Eleven impenetrable particles of unequal masses

Point particles of masses 3, 3, 3, 1, 3, 6, 1, 3, 1, 3 and 6 keep that order in a hard box of length 1. H = −Σ(1/mᵢ)∂ᵢ², and ψ vanishes at every contact, so this is a billiard in an 11-simplex. Bound its ground energy E, in units of π².

Bounds are rounded outwards (lower ones down, upper ones up). Percentages come from the printed bounds.

Equal masses m are free fermions with E = 506/m, and adding mass lowers E, so 253/3 ≤ E ≤ 506.

Let s₀, …, s₁₁ be the gaps. Their product φ is positive, and its local energy Hφ/φ, whose minimum is a lower bound (Barta), is 2/(3s₀s₁) + 2/(3s₁s₂) + 2/(3s₂s₃) + 2/(s₃s₄) + 2/(3s₄s₅) + 1/(3s₅s₆) + 2/(s₆s₇) + 2/(3s₇s₈) + 2/(s₈s₉) + 2/(3s₉s₁₀) + 1/(3s₁₀s₁₁). Apply AM–GM with the weights (6, 4, 4, 7, 4, 2, 8, 3, 8, 3, 4)/53. The resulting monomial is least at s = (6, 10, 8, 11, 11, 6, 10, 11, 11, 11, 7, 4)/106, so π²E ≥ 8×53³/(4⁴·6¹²·7¹⁴·8²⁴·9⁶·10²⁰·11⁵⁵·12¹⁴·18⁶·24⁴)^(1/53), or E ≥ 135.0.

Dropping the kinetic energy of every (k + 1)-th particle turns it into a wall that may stand anywhere. A block between walls costs e/length², and by Hölder the blocks together cost at least (Σ∛e)³. Unequal blocks are triangles and tetrahedra, certified by finite elements. Their e and all cube roots are rounded down.

k | frozen particles | blocks' masses and e | cost
1 | 1, 3, 5, 7, 9, 11 | (3) 1/3; (1) 1; (6) 1/6; (3) 1/3; (3) 1/3 | (0.693 + 1 + 0.550 + 0.693 + 0.693)³ ≥ 47.79
1 | 2, 4, 6, 8, 10 | (3) 1/3; (3) 1/3; (3) 1/3; (1) 1; (1) 1; (6) 1/6 | (0.693 + 0.693 + 0.693 + 1 + 1 + 0.550)³ ≥ 99.18
2 | 1, 4, 7, 10 | (3, 3) 5/3; (3, 6) 1.214; (3, 1) 3.111; (6) 1/6 | (1.185 + 1.066 + 1.459 + 0.550)³ ≥ 77.30
2 | 2, 5, 8, 11 | (3) 1/3; (3, 1) 3.111; (6, 1) 2.475; (1, 3) 3.111 | (0.693 + 1.459 + 1.352 + 1.459)³ ≥ 122.2
2 | 3, 6, 9 | (3, 3) 5/3; (1, 3) 3.111; (1, 3) 3.111; (3, 6) 1.214 | (1.185 + 1.459 + 1.459 + 1.066)³ ≥ 138.1
3 | 1, 5, 9 | (3, 3, 1) 7.330; (6, 1, 3) 5.925; (3, 6) 1.214 | (1.942 + 1.809 + 1.066)³ ≥ 111.7
3 | 2, 6, 10 | (3) 1/3; (3, 1, 3) 7.028; (1, 3, 1) 10.83; (6) 1/6 | (0.693 + 1.915 + 2.212 + 0.550)³ ≥ 154.8
3 | 3, 7, 11 | (3, 3) 5/3; (1, 3, 6) 6.090; (3, 1, 3) 7.028 | (1.185 + 1.826 + 1.915)³ ≥ 119.5
3 | 4, 8 | (3, 3, 3) 14/3; (3, 6, 1) 6.416; (1, 3, 6) 6.090 | (1.671 + 1.858 + 1.826)³ ≥ 153.5

Each particle moves in k of its k + 1 rows, so E ≥ 47.79 + 99.18 ≥ 146.9, E ≥ (77.30 + 122.2 + 138.1)/2 ≥ 168.8 and E ≥ (111.7 + 154.8 + 119.5 + 153.5)/3 ≥ 179.8. From above, try Πsᵃ, with a power a for each gap.

gap | adjacent Σ1/m | a | Σ(1/m)/(2a − 1) | mean s
s₀ | 1/3 | 5/4 | 2/9 | 3.5/48.5 = 0.072
s₁ | 1/3 + 1/3 = 2/3 | 3/2 | 1/3 | 4/48.5 = 0.082
s₂ | 1/3 + 1/3 = 2/3 | 3/2 | 1/3 | 4/48.5 = 0.082
s₃ | 1/3 + 1 = 4/3 | 7/4 | 8/15 | 4.5/48.5 = 0.093
s₄ | 1 + 1/3 = 4/3 | 7/4 | 8/15 | 4.5/48.5 = 0.093
s₅ | 1/3 + 1/6 = 1/2 | 5/4 | 1/3 | 3.5/48.5 = 0.072
s₆ | 1/6 + 1 = 7/6 | 7/4 | 7/15 | 4.5/48.5 = 0.093
s₇ | 1 + 1/3 = 4/3 | 7/4 | 8/15 | 4.5/48.5 = 0.093
s₈ | 1/3 + 1 = 4/3 | 7/4 | 8/15 | 4.5/48.5 = 0.093
s₉ | 1 + 1/3 = 4/3 | 7/4 | 8/15 | 4.5/48.5 = 0.093
s₁₀ | 1/3 + 1/6 = 1/2 | 5/4 | 1/3 | 3.5/48.5 = 0.072
s₁₁ | 1/6 | 1 | 1/6 | 3/48.5 = 0.062

With Σ(2a + 1) = 48.5 and the fourth column's sum, Dirichlet's integral gives π²E ≤ 47.5×46.5×(437/90)/4. A polynomial factor improves on it:

degree | terms | E ≤ | excess over 179.8 | time
0 | 1 | 271.7 | 51% | 5 ms
1 | 12 | 265.5 | 48% | 6 ms
2 | 78 | 247.0 | 37% | 10 ms
3 | 364 | 240.3 | 34% | 0.2 s

So 179.8 ≤ E ≤ 240.3, where the lower bound is that of k = 3. The last trial state has the mean gaps (0.063, 0.078, 0.079, 0.098, 0.098, 0.072, 0.094, 0.098, 0.099, 0.098, 0.071, 0.052).